The one-dimensional soft-Coulomb model of He

Two electrons on a continuous line repel by w(r) = 1/√(r² + 1), in atomic units. A nucleus of charge 2 attracts each with v(x) = −2/√(x² + 1). E is the lowest singlet, and E′ the second singlet.

Bounds, including those on v, orbital energies and Onsager's cost, are rounded outwards (lower ones down, upper ones up). Gaps and the percentage recovered come from the printed numbers.

Cutting the line at ±17 with Neumann conditions can only lower E, and v ≥ −0.118 outside. With one or two electrons out there, their repulsion dropped and the rest bounded as below, the energy is at least −1.484 − 0.118 = −1.602 or −2 × 0.118 = −0.236. So a lower bound for |x| < 17 holds on the whole line, up to −1.602.

At the nucleus, v(0) = −2. Inside the cuts, orbitals 1 to 7 have energies of at least −1.484, −0.773, −0.466, −0.306, −0.216, −0.162, −0.131. Dropping w gives E ≥ −2 × 1.484 = −2.968.

Onsager: w is positive definite, so the two electrons with countercharge 1.4 at 0 have energy ≥ 0, self-terms included. In place of their repulsion, v becomes −0.6/√(x² + 1), at a cost of ½(2 + 1.4²)w(0) ≤ 1.980. The new levels inside the cuts give E ≥ −2 × 0.367 − 1.980 = −2.714, recovering 35% of w's effect (about 0.730).

A preliminary trial state gives E ≤ −2.23. Bazley's inequality w ≥ P[P(w + c)⁻¹P]⁻¹P − c holds for any projection P and shift c > 0. If P keeps the orbital products with energy under the cutoff −2.23 + c, all others stay at or above −2.23, and a finite matrix gives the bound. For the orbitals (1,1) alone, ⟨w⟩ ≈ 0.759 would become 1/0.8170 − 0.5 ≈ 0.724 at c = 0.5. The cutoff −1.73 keeps (1,1), (1,2), (1,3) and (1,4), where 1/(w + 0.5) ≈ [[0.817, 0, −0.081, 0], [0, 0.908, 0, 0.125], [−0.081, 0, 1.175, 0], [0, 0.125, 0, 1.358]]. From unrounded entries and orbital energies, H becomes [[−2.234, 0, 0.085, 0], [0, −1.640, 0, −0.103], [0.085, 0, −1.592, 0], [0, −0.103, 0, −1.543]], which gives −2.246. The best trial state's main configurations in the first eight orbitals have these uncertified weights.
orbitals | energy | in that matrix's lowest state | in the best trial state (hard-wall orbitals)
(1,1) | −2 × 1.484 = −2.968 | 0.9833 | 0.9696
(1,3) | −1.484 − 0.466 = −1.950 | 0.0167 | 0.0184
(2,2) | −2 × 0.773 = −1.546 | left out | 0.0071
(1,5) | −1.484 − 0.216 = −1.700 | left out | 0.0014
(1,7) | −1.484 − 0.131 = −1.615 | left out | 0.0006
(2,4) | −0.773 − 0.306 = −1.079 | left out | 0.0005
all others | – | under 0.0005 | 0.0024

Rayleigh–Ritz with walls at ±17 gives upper bounds, and gaps are relative to w's effect, 0.730.
c | cutoff | Neumann states | lower | upper | gap | time
0.5 | −1.73 | 4 | −2.246 | −2.221 | 3.4% | 50 ms
1 | −1.23 | 15 | −2.2405 | −2.2341 | 0.88% | 50 ms
2 | −0.23 | 62 | −2.2388 | −2.2372 | 0.22% | 80 ms
5 | 2.77 | 356 | −2.23829 | −2.23817 | 0.016% | 0.28 s
15 | 12.77 | 1300 | −2.2382597 | −2.2382567 | 0.00041% | 4.3 s
So −2.2382597 ≤ E ≤ −2.2382567. The trial state has ⟨w⟩ ≈ 0.691 and largest natural occupations 1.982, 0.017, 0.001, under 0.001.

The same method encloses the other state.
state | bound without w (inside the cuts) | main orbitals and weight | lower | upper | minus E
second singlet | −2.257 | (1,2), 71% | −1.704660 | −1.704641 | [0.5335967, 0.5336187]

Heavier nuclei give:
nuclear charge | E | E′ − E
3 | [−3.89572, −3.89566] | [0.86144, 0.86153]
4 | [−5.61505, −5.61502] | [1.12324, 1.12328]
6 | [−9.15222, −9.15218] | [1.55457, 1.55463]